H₆⁵⁺ as an even chain of six: a lower bound from the local energy of a combination of Slater functions

An electron moves around these fixed nuclei, with positions (x, y, z) in bohr:
  1: charge 1 at (0, 0, −4)
  2: charge 1 at (0, 0, −2.4)
  3: charge 1 at (0, 0, −0.8)
  4: charge 1 at (0, 0, 0.8)
  5: charge 1 at (0, 0, 2.4)
  6: charge 1 at (0, 0, 4)
E is the ground-state energy. In atomic units, without the constant repulsion between the nuclei, H = −∇²/2 + V, where V is the sum over the nuclei of −(charge)/(distance from the nucleus). Write Δ for ∇².
A variational calculation with many Gaussians gives E ≈ −2.6642 (computed). The task is to prove a lower bound without a basis set.

Terms that are alike share a coefficient, and are written as sums:
  Σ is over all the nuclei
  Σ_B is over nuclei 2 and 5
  Σ_C is over nuclei 3 and 4
  Σ_K is over the pairs (1, 2) and (6, 5), 1.6 apart
  Σ_L is over the pairs (2, 3) and (5, 4), 1.6 apart
  Σ_M is over the pair (3, 4), 1.6 apart
Inside a sum, a is the electron's distance from the first nucleus and b from the second. So |∇a| = 1 and Δa = 2/a, and c = ∇a·∇b is the cosine of the angle between the directions to the two nuclei. Also r² = x² + y² + z².

For a positive function P, which may have cusps but no kink across a surface, the local energy of φ = P is
  W = Hφ/φ = V − ΔP/(2P).
For any state ψ, integration by parts gives ⟨ψ|H − W|ψ⟩ = ∫|∇ψ − ψ∇φ/φ|²/2 ≥ 0, so E ≥ inf W (Barta's inequality). If P is a linear combination of fixed functions, W ≥ a given bound is one linear constraint on the coefficients for each point, so the best bound comes from linear programs, and needs no integrals. Only a few constraints are active. Adding a multiple of f to P changes W at the rate ((V − W)f − Δf/2)/P. The sum of these rates, weighted by the active constraints' Lagrange multipliers, is the rate at which the best bound starts to change, so it gives the coefficient's sign. The exception is an f that outgrows P far away, as a negative coefficient would then make P negative. Limits are for ε → 0⁺. Where W diverges, the constraint is that its leading coefficient is not negative, and the rates are those of that coefficient. The rates use the printed coefficients. Multipliers and optimized values are only computed. The multipliers add up to 1, apart from those where W diverges, and negligible ones are left out. “Proved” means that P > 0 and W ≥ the bound were verified for all configurations by interval arithmetic on boxes, with 1/r as a coordinate far away, and with each pole bounded through its coefficient. Proved bounds are rounded down, and the gaps and their percentages come from the bounds and E as printed.

Far away, W tends to −k²/2 if P falls off as exp(−kr), so the bound can only approach E if k ≤ √(−2E) ≈ 2.31. Start with equal orbitals on all the nuclei, P = Σ(exp(−2.1a)). At a nucleus, W has a pole with coefficient 2.1/P minus the charge. For one nucleus of each kind:
  nucleus 1: P ≈ 1.036, coefficient 1.027
  nucleus 2: P ≈ 1.071, coefficient 0.961
  nucleus 3: P ≈ 1.072, coefficient 0.959
No pole is negative, and E ≥ −3.48 is proved, which leaves a gap of 0.82 to the computed E. W is lowest at (0, 0, 0), 0.80 from nuclei 3 and 4, which is constraint (1).

Each new term comes from a scan of simple ones, with exponents and constants sized from the variational calculation. Every candidate in turn is added, with all the coefficients roughly optimized, and is set aside if that fails or makes them very large. One of the rest is picked by how close its bound comes to the computed E, with a penalty for a long formula. The other candidates shown are sampled afterwards, favouring those that gain, but leaving out any that beat it or nearly tie. Pairs of the candidates shown are tried too, though some may be skipped. A pair is kept only if it looks clearly better than those tried that include the term picked and have no tiny coefficient. These tries are reported only when they are adopted.

Round 1. About 110 candidates are tried for a term βf, including these:
  f = z² exp(−3√(3 + r²)), Δf = (2 + 9r²z²/(3 + r²) + 3r²z²/((3 + r²)√(3 + r²)) − 21z²/√(3 + r²)) exp(−3√(3 + r²)).
  f = z² exp(−3√(1 + r²)), Δf = (2 + 9r²z²/(1 + r²) + 3r²z²/((1 + r²)√(1 + r²)) − 21z²/√(1 + r²)) exp(−3√(1 + r²)).
  f = Σ_K((b² − a²) exp(−3b)), Δf = Σ_K((6a²/b − 18b − 9a² + 12ac + 9b²) exp(−3b)).
  f = Σ_C(a exp(−2.1a)), Δf = Σ_C((2/a − 8.4 + 4.41a) exp(−2.1a)). It outgrows P far away, so β ≥ 0.
  f = Σ_K((b − a) exp(−2.1b)), Δf = Σ_K((−2/a + 2/b − 4.2(b − a)/b + 4.2(c − 1) + 4.41(b − a)) exp(−2.1b)).
  f = Σ_C(exp(−2.1a)), Δf = Σ_C((4.41 − 4.2/a) exp(−2.1a)).
With all the coefficients optimized again:
  f | rate at (1) | best β | bound
  z² exp(−3√(3 + r²)) | −0.014 | −3.1 | −3.43
  z² exp(−3√(1 + r²)) | −0.13 | −0.47 | −3.41
  Σ_K((b² − a²) exp(−3b)) | 0.11 | no gain (meaning under about 1% of what is left to gain)
  Σ_C(a exp(−2.1a)) | 0.87 | 0.97 | −3.17
  Σ_K((b − a) exp(−2.1b)) | 0.085 | 0.11 | −3.46
  Σ_C(exp(−2.1a)) | 0.059 | 1.1 | −3.44
Keep Σ_C(a exp(−2.1a)), so that P = Σ(exp(−2.1a)) + β Σ_C(a exp(−2.1a)).
With β = 0.9, E ≥ −3.18 is proved, which leaves a gap of 0.52.
At the optimum, the active constraints are:
  (1) (0, 0, 1.69), 0.71 from nucleus 5: multiplier 1
  (2) (ε, 0, 0.8), on nucleus 4: the coefficient of 1/ε in W, multiplier 0.14

Round 2. About 110 candidates are tried for a term γf, including these:
  f = Σ_K(exp(−0.42a − 1.68b)), Δf = Σ_K((−0.84/a − 3.36/b + 0.1764(17 + 8c)) exp(−0.42a − 1.68b)).
  f = z² exp(−2.1√(3 + r²))/(3 + r²), Δf = (2/(3 + r²) − 14.7z²/((3 + r²)√(3 + r²)) − 14z²/(3 + r²)² + 4.41r²z²/(3 + r²)² + 10.5r²z²/((3 + r²)²√(3 + r²)) + 8r²z²/(3 + r²)³) exp(−2.1√(3 + r²)).
  f = Σ_L(ab exp(−1.05a − 1.05b)), Δf = Σ_L((2a/b + 2b/a − 2.1a(2 + c) − 2.1b(2 + c) + 2c + 2.205ab(1 + c)) exp(−1.05a − 1.05b)). It outgrows P far away, so γ ≥ 0.
  f = Σ_L(ab exp(−1.5a − 1.5b)), Δf = Σ_L((2a/b + 2b/a − 6a − 6b + 2c + 4.5ab − 3ac − 3bc + 4.5abc) exp(−1.5a − 1.5b)).
  f = Σ_B(a³ exp(−2.1a)), Δf = Σ_B((12a − 16.8a² + 4.41a³) exp(−2.1a)). It outgrows P far away, so γ ≥ 0.
  f = Σ_B(a² exp(−3a)), Δf = Σ_B((6 − 18a + 9a²) exp(−3a)).
With all the coefficients optimized again:
  f | rates at (1), (2) | weighted sum | best γ | bound
  Σ_K(exp(−0.42a − 1.68b)) | −0.058, −0.017 | −0.060 | no gain
  z² exp(−2.1√(3 + r²))/(3 + r²) | 0.0046, −0.0030 | 0.0042 | 8.5 | −3.15
  Σ_L(ab exp(−1.05a − 1.05b)) | 0.065, −0.30 | 0.023 | 0.95 | −3.15
  Σ_L(ab exp(−1.5a − 1.5b)) | 0.16, −0.13 | 0.14 | 2.2 | −3.09
  Σ_B(a³ exp(−2.1a)) | −0.47, −0.17 | −0.49 | no gain
  Σ_B(a² exp(−3a)) | 0.18, −0.021 | 0.18 | 0.91 | −3.02
Keep Σ_B(a² exp(−3a)), so that P = Σ(exp(−2.1a)) + β Σ_C(a exp(−2.1a)) + γ Σ_B(a² exp(−3a)).
With γ = 0.9 and β = 0.95, E ≥ −3.03 is proved, which leaves a gap of 0.37.
At the optimum, the active constraints are:
  (1) (0, 0, 0), 0.80 from nuclei 3 and 4: multiplier 0.82
  (2) (0, 0, 1.7), 0.70 from nucleus 5: multiplier 0.18
  (3) (ε, 0, 0.8), on nucleus 4: the coefficient of 1/ε in W, multiplier 0.28

Round 3. So far k = 2.1. Try other values in P = Σ(exp(−ka)) + β Σ_C(a exp(−ka)) + γ Σ_B(a² exp(−3a)), optimizing the coefficients for each:
  k = 1.6: −3.10
  k = 1.8: −3.05
  k = 2: −3.03
  k = 2.1: −3.02
  k = 2.3: −3.22
So k stays at 2.1.

Round 4. About 100 candidates are tried for a term δf, including these:
  f = Σ_K(exp(−2.1a)/(3 + b)), Δf = Σ_K((−4.2/(a(3 + b)) + 4.41/(3 + b) − 2/(b(3 + b)²) + 4.2c/(3 + b)² + 2/(3 + b)³) exp(−2.1a)).
  f = Σ_M(b exp(−2.1a) + a exp(−2.1b)), Δf = Σ_M((2/b − 4.2b/a + 4.41b − 4.2c) exp(−2.1a) + (2/a − 4.2a/b + 4.41a − 4.2c) exp(−2.1b)).
  f = Σ_M((a − b) exp(−2.1a) + (b − a) exp(−2.1b)), Δf = Σ_M((2/a − 4.2(a − b)/a − 2/b + 4.2(c − 1) + 4.41(a − b)) exp(−2.1a) + (−2/a + 2/b − 4.2(b − a)/b + 4.2(c − 1) + 4.41(b − a)) exp(−2.1b)).
  f = Σ_B(a³ exp(−2.1a)). It outgrows P far away, so δ ≥ 0.
  f = Σ_C(a exp(−6a)), Δf = Σ_C((2/a − 24 + 36a) exp(−6a)).
  f = Σ_C(exp(−6a)), Δf = Σ_C((36 − 12/a) exp(−6a)).
  f = Σ_L(b exp(−2.1a)), Δf = Σ_L((2/b − 4.2b/a + 4.41b − 4.2c) exp(−2.1a)).
With all the coefficients optimized again:
  f | rates at (1), (2), (3) | weighted sum | best δ | bound
  Σ_K(exp(−2.1a)/(3 + b)) | −0.00035, −0.0085, −0.00024 | −0.0019 | no gain
  Σ_M(b exp(−2.1a) + a exp(−2.1b)) | −2.0, 0.016, 1.5 | −1.2 | −0.051 | −2.959
  Σ_M((a − b) exp(−2.1a) + (b − a) exp(−2.1b)) | 2.3, 0.057, −2.4 | 1.2 | 0.051 | −2.959
  Σ_B(a³ exp(−2.1a)) | −0.15, −0.46, −0.16 | −0.25 | no gain
  Σ_C(a exp(−6a)) | −0.10, −0.046, −0.87 | −0.33 | −0.70 | −2.940
  Σ_C(exp(−6a)) | −0.27, −0.093, 4.4 | 0.99 | 0.15 | −2.935
  Σ_L(b exp(−2.1a)) | −0.016, −1.2, −0.032 | −0.24 | −0.035 | −3.013
Keep Σ_C(exp(−6a)), so that P = Σ(exp(−2.1a)) + β Σ_C(a exp(−2.1a)) + γ Σ_B(a² exp(−3a)) + δ Σ_C(exp(−6a)).
With δ = 0.16, γ = 1.6 and β = 1.5, E ≥ −2.95 is proved, which leaves a gap of 0.29.

So far, P = Σ(exp(−2.1a)) + 1.5 Σ_C(a exp(−2.1a)) + 1.6 Σ_B(a² exp(−3a)) + 0.16 Σ_C(exp(−6a))
gives E ≥ −2.95. The gap is 11% of the binding energy, −E.

The search went further. Those steps are left out, as each gained little or was not proved, but they did lead to a better bound. The best one proved is E ≥ −2.92, which leaves a gap of 0.26, and comes from
  P = Σ(exp(−2.1a)) + 1.97 Σ_C(a exp(−2.1a)) + 1.2 Σ_B(a² exp(−3a)) + 0.3 Σ_C(exp(−6a)) − 0.7 Σ_M((a + b) exp(−1.05a − 1.05b)).